Frustration among nine commuting Pauli strings on five qubits

Each site has a spin ½ with Pauli matrices X, Y, Z, and a string is a product of these. Using the relations among its commuting terms, find the lowest eigenvalue E₀ of
  (a) H = −2X₁Y₂ + Z₄X₅ − 2Y₁X₂X₃ − 2X₁Y₃Z₄ + Y₂Y₃Z₄ + 3X₃Y₄Y₅ − Y₁Z₂Z₃X₅ − Z₁Z₂Y₄Y₅ + 2Z₁Z₂X₄Z₅
  (b) H = 3Y₁Y₂ + 2Z₄X₅ − 3Z₁Z₂X₃ − Y₁Y₃Z₄ − 2Y₂Y₃Z₄ − 2Y₂Y₃X₅ − 3X₃Y₄Y₅ + X₁Z₂Z₃X₅ − 3Z₁Z₂Y₄Y₅
  (c) H = 2Z₄Y₅ + 2X₁X₂Z₃ − Y₁Y₃Z₄ + Y₁Y₃Y₅ − Y₂Y₃Z₄ − 2Y₂Y₃Y₅ + 2Z₁X₂X₃Z₄ + 2Z₁X₂X₃Y₅ − Y₁Y₂Z₄Y₅
  (d) H = −Y₁X₂ + X₄Y₅ + Z₁Z₂X₃ − Y₁Y₃Y₅ + X₂Y₃Y₅ − X₃Y₄X₅ − X₃Z₄Z₅ + X₁Y₂Z₄Z₅ − Y₁X₂X₄Y₅

(a) Give each string the sign that H favours: g₁ = X₁Y₂, g₂ = −Z₄X₅, g₃ = Y₁X₂X₃, g₄ = X₁Y₃Z₄, g₅ = −Y₂Y₃Z₄, g₆ = −X₃Y₄Y₅, g₇ = Y₁Z₂Z₃X₅, g₈ = Z₁Z₂Y₄Y₅, g₉ = −Z₁Z₂X₄Z₅. With the projectors uₖ = (1 − gₖ)/2,
  H = −15 + 4u₁ + 2u₂ + 4u₃ + 4u₄ + 2u₅ + 6u₆ + 2u₇ + 2u₈ + 4u₉.

Where a product is −1, at least one factor is −1. Among the frustrated products are
  g₁g₄g₅ = (Y₂Y₃Z₄)(−Y₂Y₃Z₄) = −1, so u₁ + u₄ + u₅ ≥ 1
  g₁g₃g₆g₈ = (Z₁Z₂X₃)(−X₃Y₄Y₅)(Z₁Z₂Y₄Y₅) = (−Z₁Z₂Y₄Y₅)(Z₁Z₂Y₄Y₅) = −1, so u₁ + u₃ + u₆ + u₈ ≥ 1
  g₄g₆g₇g₉ = (X₁Z₃X₄Y₅)(Y₁Z₂Z₃X₅)(−Z₁Z₂X₄Z₅) = (Z₁Z₂X₄Z₅)(−Z₁Z₂X₄Z₅) = −1, so u₄ + u₆ + u₇ + u₉ ≥ 1
With weights 2, 2 and 2 they add up to 4u₁ + 2u₃ + 4u₄ + 2u₅ + 4u₆ + 2u₇ + 2u₈ + 2u₉ ≥ 6. No coefficient exceeds H's, so E₀ ≥ −15 + 6 = −9.

The strings g₁, g₂, g₃, g₄ and g₆ are independent, so some state has g₁ = −1, g₂ = g₃ = g₄ = g₆ = 1. In it
  g₅ = −g₁g₄ = 1
  g₇ = g₁g₂g₃g₄ = −1
  g₈ = −g₁g₃g₆ = 1
  g₉ = −g₁g₂g₃g₆ = 1
It pays for g₁ and g₇, and has energy −15 + 4 + 2 = −9. The bounds meet, so E₀ = −9.

(b) Let g₁ = −Y₁Y₂, g₂ = −Z₄X₅, g₃ = Z₁Z₂X₃, g₄ = Y₁Y₃Z₄, g₅ = Y₂Y₃Z₄, g₆ = Y₂Y₃X₅, g₇ = X₃Y₄Y₅, g₈ = −X₁Z₂Z₃X₅, g₉ = Z₁Z₂Y₄Y₅. Then
  H = −20 + 6u₁ + 4u₂ + 6u₃ + 2u₄ + 4u₅ + 4u₆ + 6u₇ + 2u₈ + 6u₉.

Among the frustrated products are
  g₁g₄g₅ = (−Y₂Y₃Z₄)(Y₂Y₃Z₄) = −1, so u₁ + u₄ + u₅ ≥ 1
  g₂g₅g₆ = (−Y₂Y₃X₅)(Y₂Y₃X₅) = −1, so u₂ + u₅ + u₆ ≥ 1
With weights 2 and 2 they add up to 2u₁ + 2u₂ + 2u₄ + 4u₅ + 2u₆ ≥ 4, so E₀ ≥ −20 + 4 = −16.

The strings g₁, g₂, g₃, g₄ and g₇ are independent, so some state has g₁ = g₂ = g₃ = g₄ = g₇ = 1. In it
  g₅ = −g₁g₄ = −1
  g₆ = g₁g₂g₄ = 1
  g₈ = g₂g₃g₄ = 1
  g₉ = g₃g₇ = 1
It pays for g₅, and has energy −20 + 4 = −16. The bounds meet, so E₀ = −16.

(c) Let g₁ = −Z₄Y₅, g₂ = −X₁X₂Z₃, g₃ = Y₁Y₃Z₄, g₄ = −Y₁Y₃Y₅, g₅ = Y₂Y₃Z₄, g₆ = Y₂Y₃Y₅, g₇ = −Z₁X₂X₃Z₄, g₈ = −Z₁X₂X₃Y₅, g₉ = Y₁Y₂Z₄Y₅. Then
  H = −14 + 4u₁ + 4u₂ + 2u₃ + 2u₄ + 2u₅ + 4u₆ + 4u₇ + 4u₈ + 2u₉.

Among the frustrated products are
  g₁g₅g₆ = (−Y₂Y₃Y₅)(Y₂Y₃Y₅) = −1, so u₁ + u₅ + u₆ ≥ 1
  g₁g₇g₈ = (Z₁X₂X₃Y₅)(−Z₁X₂X₃Y₅) = −1, so u₁ + u₇ + u₈ ≥ 1
  g₂g₄g₈ = (Z₁X₂X₃Y₅)(−Z₁X₂X₃Y₅) = −1, so u₂ + u₄ + u₈ ≥ 1
With weights 2, 2 and 2 they add up to 4u₁ + 2u₂ + 2u₄ + 2u₅ + 2u₆ + 2u₇ + 4u₈ ≥ 6, so E₀ ≥ −14 + 6 = −8.

The strings g₁, g₂, g₃ and g₅ are independent, so some state has g₁ = g₂ = g₃ = 1, g₅ = −1. In it
  g₄ = g₁g₃ = 1
  g₆ = −g₁g₅ = 1
  g₇ = g₂g₃ = 1
  g₈ = −g₁g₂g₃ = −1
  g₉ = −g₁g₃g₅ = 1
It pays for g₅ and g₈, and has energy −14 + 2 + 4 = −8. The bounds meet, so E₀ = −8.

(d) Let g₁ = Y₁X₂, g₂ = −X₄Y₅, g₃ = −Z₁Z₂X₃, g₄ = Y₁Y₃Y₅, g₅ = −X₂Y₃Y₅, g₆ = X₃Y₄X₅, g₇ = X₃Z₄Z₅, g₈ = −X₁Y₂Z₄Z₅, g₉ = Y₁X₂X₄Y₅. Then
  H = −9 + 2u₁ + 2u₂ + 2u₃ + 2u₄ + 2u₅ + 2u₆ + 2u₇ + 2u₈ + 2u₉.

Among the frustrated products are
  g₁g₄g₅ = (X₂Y₃Y₅)(−X₂Y₃Y₅) = −1, so u₁ + u₄ + u₅ ≥ 1
  g₂g₆g₇ = (−X₃Z₄Z₅)(X₃Z₄Z₅) = −1, so u₂ + u₆ + u₇ ≥ 1
With weights 2 and 2 they add up to 2u₁ + 2u₂ + 2u₄ + 2u₅ + 2u₆ + 2u₇ ≥ 4, so E₀ ≥ −9 + 4 = −5.

The strings g₁, g₂, g₃, g₄ and g₆ are independent, so some state has g₁ = g₃ = g₄ = g₆ = 1, g₂ = −1. In it
  g₅ = −g₁g₄ = −1
  g₇ = −g₂g₆ = 1
  g₈ = −g₁g₂g₃g₆ = 1
  g₉ = −g₁g₂ = 1
It pays for g₂ and g₅, and has energy −9 + 2 + 2 = −5. The bounds meet, so E₀ = −5.